Bounds on the magnetization curve of the spin-1/2 Heisenberg antiferromagnet on a bond-depleted dice lattice, J = (1, 1, 1)

Spins 1/2 sit on an infinite dice lattice with 1/6 of its bonds removed. Its 2D cell has three sites (A, B, C), and B(1,−1) is B shifted by (1,−1) cells. Each cell's five bonds form three symmetry classes:
class 1, J₁ = 1: A–B, A–B(1,−1) (making chains)
class 2, J₂ = 1: A–B(0,−1) (making dimers)
class 3, J₃ = 1: A–C, A–C(1,−1) (making chains)
H = Σ J Sᵢ·Sⱼ − h Σ Sᶻᵢ counts each bond once, with ħ = 1. Bound the ground-state energy per site e at every h ≥ 0, and the field h* at which all spins become polarized.

Decimal bounds and ranges are rounded outwards (lower ends down, upper ends up). Gaps and the trial energy's size come from the rounded bounds.

Let c₁, c₂, c₃ be the mean of ⟨S·S⟩ over each class, and m that of ⟨Sᶻ⟩, which by site letter is m = (1/3)m(A) + (1/3)m(B) + (1/3)m(C). Then e = (2/3)c₁ + (1/3)c₂ + (2/3)c₃ − hm. A piece with total spin T has Tᶻ ≤ T, so any rising line under its levels, plotted against T, is an operator inequality in Tᶻ. Averaged over the piece's symmetry copies, it holds for these means in any state. S₁, S₂, … are a piece's spins as listed, and a sum of spins shares its letter with its quantum number.

The bond A–B has levels −3/4, 1/4 at T = 0, 1, so c₁ ≥ max[−3/4, m(A) + m(B) − 3/4].
The bond A–B(0,−1) likewise gives c₂ ≥ max[−3/4, m(A) + m(B) − 3/4].
The bond A–C likewise gives c₃ ≥ max[−3/4, m(A) + m(C) − 3/4].
(a) On the five-arm star {A, B, C, B(0,−1), B(1,−1), C(1,−1)}, K = S₂+…+S₆ and T = S₁+K give S₁·K = (1/2)T(T+1) − (1/2)K(K+1) − 3/8. Its lowest level for each T is −3/4, −5/4, −7/4, 5/4 at T = 0, 1, 2, 3, and Tᶻ averages to m(A) + 3m(B) + 2m(C). So
  2c₁ + c₂ + 2c₃ ≥ max[−7/4, 3m(A) + 9m(B) + 6m(C) − 31/4].
(b) On the two-arm star {A, C, C(1,−1)}, K = S₂+S₃ and T = S₁+K give S₁·K = (1/2)T(T+1) − (1/2)K(K+1) − 3/8. Its lowest level for each T is −1, 1/2 at T = 1/2, 3/2, and Tᶻ averages to m(A) + 2m(C). So
  2c₃ ≥ max[−1, (3/2)m(A) + 3m(C) − 7/4].
(c) The two-arm star {A, B, B(1,−1)} has the levels of (b), and Tᶻ averages to m(A) + 2m(B). So
  2c₁ ≥ max[−1, (3/2)m(A) + 3m(B) − 7/4].

Minimizing e under these, with c₁ ≤ 1/4, c₂ ≤ 1/4, c₃ ≤ 1/4, |m(A)| ≤ 1/2, |m(B)| ≤ 1/2 and |m(C)| ≤ 1/2, gives a broken line:
h | optimal c₁, c₂, c₃ | optimal m(A), m(B), m(C) | e ≥
0 to 4 | −13/32, −1/2, −7/32 | −1/8, 3/8, 1/2 | −7/12 − (1/4)h
above 4 | 1/4, 1/4, 1/4 | 1/2, 1/2, 1/2 | 5/12 − (1/2)h
As e is concave in h, and its slope is at least −1/2, only the corners need proof, each by a positive combination of the inequalities:
  h = 0: e = (1/3)(2c₁ + c₂ + 2c₃) ≥ −7/12
  h = 4: e = (1/3)(−m(C)) + (1/3)(c₂ − m(A) − m(B)) + (1/6)(4c₃ − 3m(A) − 6m(C)) + (1/6)(4c₁ − 3m(A) − 6m(B)) ≥ −1/6 − 1/4 − 7/12 − 7/12 = −19/12

Trial states give upper bounds. In the cone state the spins have azimuth 0° at A, 180° at B, 180° at C in every cell, and one polar angle θ. So e ≤ −(5/12) sin²θ + (5/12) cos²θ − (1/2)h cos θ, which is least at cos θ = (3/10)h, up to 1.
State 1 has A down and the rest up: c₁ = −1/4, c₂ = −1/4, c₃ = −1/4 and m = 1/6, so e ≤ −5/12 − (1/6)h.
State 2 has all spins up: c₁ = 1/4, c₂ = 1/4, c₃ = 1/4 and m = 1/2, so e ≤ 5/12 − (1/2)h.

The pieces are added one at a time below. Gaps are relative to 0.416, the size of the trial energy at h = 0. The last column is what the inequalities allow once e is at most the trial energy, before that is rounded.
h | e ≥ from bonds | with (a) | with (b) | with (c) | e ≤ | gap | m over its saturated value
0 | −1.250 | −0.584 | −0.584 | −0.584 | −0.416 (state 1) | 40% | ≤ 0.59
1 | −1.417 | −0.862 | −0.846 | −0.834 | −0.583 (state 1) | 60% | ≤ 0.67
2 | −1.584 | −1.139 | −1.108 | −1.084 | −0.750 (state 1) | 80% | 0.16 to 0.84
3 | −1.750 | −1.417 | −1.370 | −1.334 | −1.091 (cone) | 58% | 0.33 to 0.99

Above h = 4 the lower bound equals the polarized state's energy, so h* ≤ 4. The cone is lower than that state up to h = 10/3. Small tilts εu, with u = 3, −2, −1 on A, B, C, do better. As Σ(uᵢ − uⱼ)² is 50, 25 and 32 by class, they change a cell's energy by ε²/2 times hΣSᵢuᵢ² − ΣJSᵢSⱼ(uᵢ − uⱼ)² = 7h − 107/4, which is negative for h < 107/28. So 3.821 ≤ h* ≤ 4.000.